Free energy of the spin-½ Heisenberg antiferromagnet in a field on the honeycomb lattice at T = 2

The infinite honeycomb lattice has sites A and B in each cell (x,y). The bonds are A–B, A–B(−1,0), A–B(0,−1) and their translates, where a bare letter means cell 0. Each site has Pauli matrices σ = (X, Y, Z), and H is the sum of σᵢ·σⱼ over bonds and −2 Zᵢ over sites. Bound f = −T ln tr e^(−H/T) per site.

Bounds are rounded outwards (lower ones down, upper ones up). Gaps and their scale Δ come from the printed numbers, and Δ is rounded up.

Cover the lattice with copies of a tile of N sites. The product of their Gibbs states gives Nf ≤ −T ln tr e^(−H_tile/T) + ⟨cut bonds⟩ (Gibbs–Bogoliubov). For a lower bound, put bonds related by H's symmetries in one class, and divide each coupling in the tile by the share of its class that the tiles keep. H is then the mean of that tiling's symmetric images, and as f is concave in H, Nf is at least the scaled tile's free energy.

The tile 1 = A, 2 = B has these levels, with Sᶻ = ΣZᵢ/2.
total spin 0: −3
total spin 1: 1
These are without the field, which adds −4 Sᶻ.
The trace is 2e^(3/2) + e^(−1/2) + e^(−5/2) ≈ 9.65199, and the cut bonds add 0.41555, so f ≤ −2.0593. Scaling 1–2 by 3 makes the trace e^(9/2) + e^(1/2) + e^(−3/2) + e^(−7/2) ≈ 91.92, so f ≥ −4.5210.

The tile 1 = B(0,−1), 2 = A, 3 = B, 4 = A(0,1), repeated by (1,0) and (0,2), has these levels.
total spin 0: −3 − 2√3, −3 + 2√3
total spin 1: −1 − 2√2, −1, −1 + 2√2
total spin 2: 3
These are without the field, which adds −4 Sᶻ.
The trace is e^(3.91) + e^(3.23) + 2e^(5/2) + e^(1.91) + e^(1.09) + … ≈ 115.49, and the cut bonds add 0.6265, so f ≤ −2.2179. Scaling 1–2, 2–3, 3–4 by 2 makes the trace e^(6.464) + e^(5.828) + e^(3.83) + e^(3) + e^(1.83) + … ≈ 1062, so f ≥ −3.4840.

The tile 1 = B, 2 = A(1,0), 3 = B(1,0), 4 = A(0,1), 5 = B(0,1), 6 = A(1,1), repeated by (3,0) and (1,1), has these levels.
total spin 0: −4 − 2√13, −6, −2 (×2), −4 + 2√13
total spin 1: −4 − 2√5, −1 − √17 (×2), −4 (×2), −4 + 2√5, 2, −1 + √17 (×2)
total spin 2: −2, 0 (×2), 4 (×2)
total spin 3: 6
These are without the field, which adds −4 Sᶻ.
The trace is e^(6.24) + e^(5.61) + e^(5) + 2e^(4.56) + e^(4.24) + … ≈ 1586, and the cut bonds add 0.281, so f ≤ −2.4094. Scaling 1–2, 2–3, 1–4, 4–5, 3–6, 5–6 by 3/2 makes the trace e^(8.41) + e^(8.35) + e^(6.35) + 2e^(5.84) + e^(11/2) + … ≈ 11051, so f ≥ −3.1035.

These are the bounds from the most compact tiles found, with times that leave out that search.
N | bonds kept | f ≥ | f ≤ | time
2 | 1 of 3 | −4.5210 | −2.0593 | 0.01 s
4 | 3 of 6 | −3.4840 | −2.2179 | 0.01 s
6 | 6 of 9 | −3.1035 | −2.4094 | 0.02 s
10 | 11 of 15 | −2.9779 | −2.4567 | 0.2 s

Now order the sites by y, then x, then letter. Give each a shield, a few earlier sites, and let h be its bonds to earlier sites plus its field. By strong subadditivity, f is at least the mean over sites of ⟨h⟩ − T[S(site and shield) − S(shield)]. Each term alone is at least −T ln λmax(R), where R is e^(−h/T) traced over the site.
A has the earlier neighbours B(−1,0), B(0,−1), and R has eigenvalues 3.086, 3.708, 6.994, 11.36. Its shield then grows by B(1,−1), B(2,−1), B(3,−1).
B has the earlier neighbour A, and R has eigenvalues 2.984, 6.070. Its shield then grows by B(1,−1), B(−1,0), B(2,−1), B(3,−1).
So −ln(11.36 × 6.070) gives f ≥ −4.24. The Markov entropy decomposition instead minimizes that mean over density matrices that agree wherever their images under H's symmetries overlap, with shields grown to k sites. Its gap to the best tiling's f ≤ −2.4567 is given relative to Δ = 1.42, the most that the best lower bound lets f lie below −T ln 2.
k | unknown averages | f ≥ | gap/Δ | time
1 | 8 | −3.0111 | 39% | 0.09 s
2 | 14 | −2.8866 | 30% | 0.07 s
3 | 35 | −2.8090 | 25% | 0.1 s
4 | 211 | −2.8032 | 24% | 0.5 s
5 | 883 | −2.8030 | 24% | 4 s

These are some uncertified averages in the density matrices that attain those bounds, with a dash where none of them holds the sites.
average | k = 1 | k = 2 | k = 5
⟨XX⟩ on A, B | −0.555 | −0.520 | −0.459
⟨ZZ⟩ on A, B | −0.452 | −0.413 | −0.365
⟨Z⟩ on A | 0.185 | 0.198 | 0.214
⟨ZZ⟩ on B(−1,0), B(0,−1) | 0.256 | 0.181 | 0.147
⟨ZZ⟩ on A, B(1,−1) | – | −0.240 | −0.022

With translations as the only lattice symmetry, k = 4 gives −2.8096. For comparison, the high-temperature series −T ln 2 − (17/4)T⁻¹ + (9/2)T⁻² − (31/24)T⁻³ is no bound. It is set beside the bounds on f here.
T | k = 4 ≥ | tiles ≤ | series
8 | −6.015 | −5.934 | −6.009
4 | −3.618 | −3.451 | −3.574
2 | −2.804 | −2.456 | −2.548
1 | −2.748 | −2.157 | −1.735
1/2 | −2.862 | −2.091 | −1.180